Five spins coupled to one boson mode

X and Z are Pauli matrices, a string is a product of them, and a annihilates a boson. Enclose the lowest eigenvalue E₀ of
  (a) H = Z₁Z₄ − 2Z₂Z₃ − X₁ − 2X₂ − X₃ − 4X₄ − 4X₅ + 2a†a + (a + a†)(Z₁ + Z₃ + 2Z₄ + 2Z₅)
  (b) H = Z₁Z₄ + Z₂Z₃ − X₁ − X₂ − 2X₃ − X₄ − X₅ + a†a + (a + a†)(2Z₁ + Z₃ + Z₄ + 2Z₅)
  (c) H = −2Z₁Z₄ − Z₂Z₃ − 2X₁ − 4X₂ − 4X₃ − 2X₄ − 2X₅ + a†a + (a + a†)(Z₁ + Z₃ + Z₄ + Z₅)

Bounds are rounded outwards (lower ones down, upper ones up). Percentages come from the rounded numbers as printed.

(a) A mode of frequency ω that couples to a spin operator Q has ωa†a + (a + a†)Q = ω(a + Q/ω)†(a + Q/ω) − Q²/ω. The first term is nonnegative, and is dropped. Here Q²/ω is
  (Z₁ + Z₃ + 2Z₄ + 2Z₅)²/2 = 5 + Z₁Z₃ + 2Z₁Z₄ + 2Z₁Z₅ + 2Z₃Z₄ + 2Z₃Z₅ + 4Z₄Z₅, for a
so H ≥ −5 + K, with K = −Z₁Z₄ − 2Z₂Z₃ − X₁ − 2X₂ − X₃ − 4X₄ − 4X₅ − Z₁Z₃ − 2Z₁Z₅ − 2Z₃Z₄ − 2Z₃Z₅ − 4Z₄Z₅. On any set of mutually anticommuting strings P, Σ⟨P⟩² ≤ 1, because the operator Σ⟨P⟩P has the mean Σ⟨P⟩² and squares to that same number. These inequalities can be added with weights. The weighted sets
  1 × {X₁, Z₁Z₃}
  2 × {Z₂Z₃, X₂}
  1 × {Z₁Z₄, X₄}
  1 × {X₃, Z₃Z₄}
  1 × {X₄, Z₃Z₄}
  2 × {X₅, Z₁Z₅}
  2 × {X₅, Z₃Z₅}
  3 × {X₄, Z₄Z₅}
  1 × {X₅, Z₄Z₅}
add up to ⟨Z₁Z₄⟩² + 2⟨Z₂Z₃⟩² + ⟨X₁⟩² + 2⟨X₂⟩² + ⟨X₃⟩² + 5⟨X₄⟩² + 5⟨X₅⟩² + ⟨Z₁Z₃⟩² + 2⟨Z₁Z₅⟩² + 2⟨Z₃Z₄⟩² + 2⟨Z₃Z₅⟩² + 4⟨Z₄Z₅⟩² ≤ 14. By Cauchy–Schwarz, with each squared coupling divided by its coefficient in that sum,
  ⟨K⟩² ≤ 14·(1 + 4/2 + 1 + 4/2 + 1 + 16/5 + 16/5 + 1 + 4/2 + 4/2 + 4/2 + 16/4) = 1708/5,
so E₀ ≥ −23.4825.

For an upper bound, give the spins (⟨Z⟩, ⟨X⟩) = (0.96, 0.28), (0.6, 0.8), (0.96, 0.28), (0.96, 0.28), (0.96, 0.28), so that ⟨Q⟩ is 5.76 for a. A coherent state with a = −⟨Q⟩/ω adds −⟨Q⟩²/ω, and ⟨H⟩ = 0.96·0.96 − 2·0.6·0.96 − 0.28 − 2·0.8 − 0.28 − 4·0.28 − 4·0.28 − 0.5·33.1776 = −21.2192.

Hence −23.4825 ≤ E₀ ≤ −21.2192, a gap of 11% of the trial energy's depth below the mean over all spin states with no bosons (at 0). Numerically (uncertified) E₀ ≈ −21.4317, so the lower bound has 91% of the slack.

(b) Here Q²/ω is
  (2Z₁ + Z₃ + Z₄ + 2Z₅)²/1 = 10 + 4Z₁Z₃ + 4Z₁Z₄ + 8Z₁Z₅ + 2Z₃Z₄ + 4Z₃Z₅ + 4Z₄Z₅, for a
so H ≥ −10 + K, with K = −3Z₁Z₄ + Z₂Z₃ − X₁ − X₂ − 2X₃ − X₄ − X₅ − 4Z₁Z₃ − 8Z₁Z₅ − 2Z₃Z₄ − 4Z₃Z₅ − 4Z₄Z₅. The weighted sets
  6 × {X₃, Z₁Z₃}
  2 × {Z₂Z₃, X₂}
  3 × {Z₁Z₄, X₁}
  2 × {Z₁Z₄, X₄}
  3 × {X₃, Z₃Z₄}
  4 × {X₁, Z₁Z₅}
  8 × {X₅, Z₁Z₅}
  6 × {X₃, Z₃Z₅}
  6 × {X₄, Z₄Z₅}
add up to 5⟨Z₁Z₄⟩² + 2⟨Z₂Z₃⟩² + 7⟨X₁⟩² + 2⟨X₂⟩² + 15⟨X₃⟩² + 8⟨X₄⟩² + 8⟨X₅⟩² + 6⟨Z₁Z₃⟩² + 12⟨Z₁Z₅⟩² + 3⟨Z₃Z₄⟩² + 6⟨Z₃Z₅⟩² + 6⟨Z₄Z₅⟩² ≤ 40. By Cauchy–Schwarz,
  ⟨K⟩² ≤ 40·(9/5 + 1/2 + 1/7 + 1/2 + 4/15 + 1/8 + 1/8 + 16/6 + 64/12 + 4/3 + 16/6 + 16/6) = 15226/21,
so E₀ ≥ −36.9268.

For an upper bound, give the spins (⟨Z⟩, ⟨X⟩) = (−1, 0), (0.6, 0.8), (−0.96, 0.28), (−1, 0), (−1, 0), so that ⟨Q⟩ is −5.96 for a. Then ⟨H⟩ = (−1)·(−1) + 0.6·(−0.96) − 0.8 − 2·0.28 − 35.5216 = −36.4576.

Hence −36.9268 ≤ E₀ ≤ −36.4576, a gap of 1.3% of the trial energy's depth below the mean over all spin states with no bosons (at 0). Numerically E₀ ≈ −36.6611, so the lower bound has 57% of the slack.

(c) Here Q²/ω is
  (Z₁ + Z₃ + Z₄ + Z₅)²/1 = 4 + 2Z₁Z₃ + 2Z₁Z₄ + 2Z₁Z₅ + 2Z₃Z₄ + 2Z₃Z₅ + 2Z₄Z₅, for a
so H ≥ −4 + K, with K = −4Z₁Z₄ − Z₂Z₃ − 2X₁ − 4X₂ − 4X₃ − 2X₄ − 2X₅ − 2Z₁Z₃ − 2Z₁Z₅ − 2Z₃Z₄ − 2Z₃Z₅ − 2Z₄Z₅. The weighted sets
  1 × {X₁, Z₁Z₃}
  2 × {X₃, Z₁Z₃}
  5 × {Z₂Z₃, X₂}
  4 × {Z₁Z₄, X₁}
  2 × {Z₁Z₄, X₄}
  3 × {X₃, Z₃Z₄}
  3 × {X₅, Z₁Z₅}
  3 × {X₃, Z₃Z₅}
  2 × {X₄, Z₄Z₅}
  1 × {X₅, Z₄Z₅}
add up to 6⟨Z₁Z₄⟩² + 5⟨Z₂Z₃⟩² + 5⟨X₁⟩² + 5⟨X₂⟩² + 8⟨X₃⟩² + 4⟨X₄⟩² + 4⟨X₅⟩² + 3⟨Z₁Z₃⟩² + 3⟨Z₁Z₅⟩² + 3⟨Z₃Z₄⟩² + 3⟨Z₃Z₅⟩² + 3⟨Z₄Z₅⟩² ≤ 26. By Cauchy–Schwarz,
  ⟨K⟩² ≤ 26·(16/6 + 1/5 + 4/5 + 16/5 + 16/8 + 4/4 + 4/4 + 4/3 + 4/3 + 4/3 + 4/3 + 4/3) = 6838/15,
so E₀ ≥ −25.3511.

For an upper bound, give the spins (⟨Z⟩, ⟨X⟩) = (−0.96, 0.28), (−0.28, 0.96), (−0.8, 0.6), (−0.96, 0.28), (−0.96, 0.28), so that ⟨Q⟩ is −3.68 for a. Then ⟨H⟩ = −2·(−0.96)·(−0.96) − (−0.28)·(−0.8) − 2·0.28 − 4·0.96 − 4·0.6 − 2·0.28 − 2·0.28 − 13.5424 = −23.5296.

Hence −25.3511 ≤ E₀ ≤ −23.5296, a gap of 7.7% of the trial energy's depth below the mean over all spin states with no bosons (at 0). Numerically E₀ ≈ −23.7465, so the lower bound has 88% of the slack.